Closed-form bounds for [3]rhombene in the Hubbard model

The molecule is C₃₀H₁₄, with the SMILES c1cc2cc3ccc4cc5cccc6cc7ccc8cc(c1)c2c1c3c4c(c56)c7c81. Its 30 carbons, numbered in that order, have one π orbital each, and the 38 bonds are 1–2–…–22, 23–24–25–26–27–28, 29–30, 1–22, 3–23, 5–25, 8–26, 10–28, 14–28, 16–29, 19–30, 21–23, 24–30 and 27–29. The Hamiltonian is H = −t Σ hᵢⱼ + U Σ nᵢ↑nᵢ↓, where hᵢⱼ = Σσ (c†ᵢσ cⱼσ + h.c.) hops along a bond. Here t = 1 and U = 1, so energies are in units of t.

We bracket E₀, the lowest energy of this finite lattice model with 30 π electrons, from the bond graph and its spectrum. Working figures are rounded, while bounds come from interval arithmetic.

Bounds are rounded outwards (lower ones down, upper ones up), and working figures to the nearest. Gaps and percentages come from the printed bounds.

The graph is bipartite, with the 15 atoms 1, 3, 5, 7, 9, 11, 13, 15, 17, 19, 21, 24, 26, 28 and 29 on one sublattice and 15 on the other, so by Lieb's theorem the ground state has spin 0. Its adjacency matrix A has no zero eigenvalues, and the eigenvalues are ±x, where y = x² solves y¹⁵ − 38y¹⁴ + 641y¹³ − … − 400 = 0. So x = 2.716, 2.404, 2.228, 2.038, 1.775, 1.597, 1.594, 1.360, 1.162, 1.116, 1 (twice), 0.845, 0.539 and 0.186. Dropping the repulsion gives E₀ ≥ −2Σx ≥ −43.120.

At half filling the repulsion equals 0.5Σ(nᵢ − 1)². Give each atom all of its repulsion and half of each hop. Its d neighbours act as one orbital with hopping √d/2, so that star's lowest energy is 0.25 − √(0.0625 + d). With 14 of degree 2 and 16 of degree 3, E₀ ≥ −14×1.1862 − 16×1.5000 = −40.6068.

Langer and Mattis's bound splits H − 7.5 by spin, into two copies of Tσ + 0.25Σsᵢ(nᵢσ − ½), where Tσ is one spin's hopping and sᵢ = 2nᵢ,−σ − 1 = ±1 is conserved. With s the diagonal matrix of those signs, each is at least −½tr√(A² + 0.0625 − 0.25(As + sA)). Changing sign on one sublattice reverses only the last term, so by concavity it can be dropped:
E₀ ≥ 7.5 − tr√(A² + 0.0625) ≈ 7.5 − 2(2.727 + 2.417 + 2.242 + 2.053 + 1.793 + 1.616 + 1.613 + 1.383 + 1.189 + 1.144 + 2×1.031 + 0.881 + 0.594 + 0.312) = −36.552, and the certified bound is E₀ ≥ −36.552.

Counting closed walks avoids the eigenvalues. From tr A² = 76, Jensen's inequality gives E₀ ≥ 7.5 − 30√(38/15 + 0.0625) ≥ −40.835. The graph has 38 bonds, 62 two-bond paths, 102 three-bond paths, 16 three-armed stars and nine 6-cycles, so tr A⁴ = 2×38 + 4×62 = 324 and tr A⁶ = 2×38 + 12×62 + 6×102 + 12×16 + 12×9 = 1732. The Gauss rule with these moments of y = x² has nodes at the roots of 29y² − 201y + 196, 1.174 and 5.757, with weights 21.102 and 8.898. It can only overestimate √(y + 0.0625), whose fourth derivative is negative, so E₀ ≥ −37.431, which recovers 79% of the 4.283 that Jensen lost.

From above, the free determinant has double occupancy 1/4 on each atom, so E₀ ≤ 7.5 − 2Σx ≤ −35.619.

The free determinant Φ can also be mixed with Σ(nᵢ↑ − ½)(nᵢ↓ − ½)Φ. Φ's bond orders pᵢⱼ = (sign A)ᵢⱼ are 0.670 (1–2), 0.571 (2–3), 0.549 (3–4), 0.510 (3–23), 0.646 (4–5), 0.487 (5–6), 0.486 (5–25), 0.788 (6–7), 0.548 (23–24), 0.518 (24–25) and 0.567 (25–26) up to symmetry. Before rounding, they have Σp⁴ = 4.551 over all pairs and Σp³ = 7.372 over bonds. By Wick's theorem the new state has norm² v = (30 + 2×4.551)/16 = 2.444, and lies (43.120 + 2×7.372)/(4v) = 5.919 above Φ. This two-state mixture has about −35.620 + 2.9595 − √(2.9595² + v), and gives E₀ ≤ −36.007.

With the two-state mixture, −36.552 ≤ E₀ ≤ −36.007, a gap of 1.5% of that state's binding energy from separate atoms. The ground state is also a trial state at any other U′, with energy E₀ + (U′ − 1)D, where D = Σ⟨nᵢ↑nᵢ↓⟩. Langer and Mattis's bound is −43.120 at U′ = 0 and −31.421 at U′ = 2, so (−31.421 + 36.007)/1 ≤ D ≤ (−36.007 + 43.120)/1. The mean double occupancy D/30 therefore lies between 0.152 and 0.238.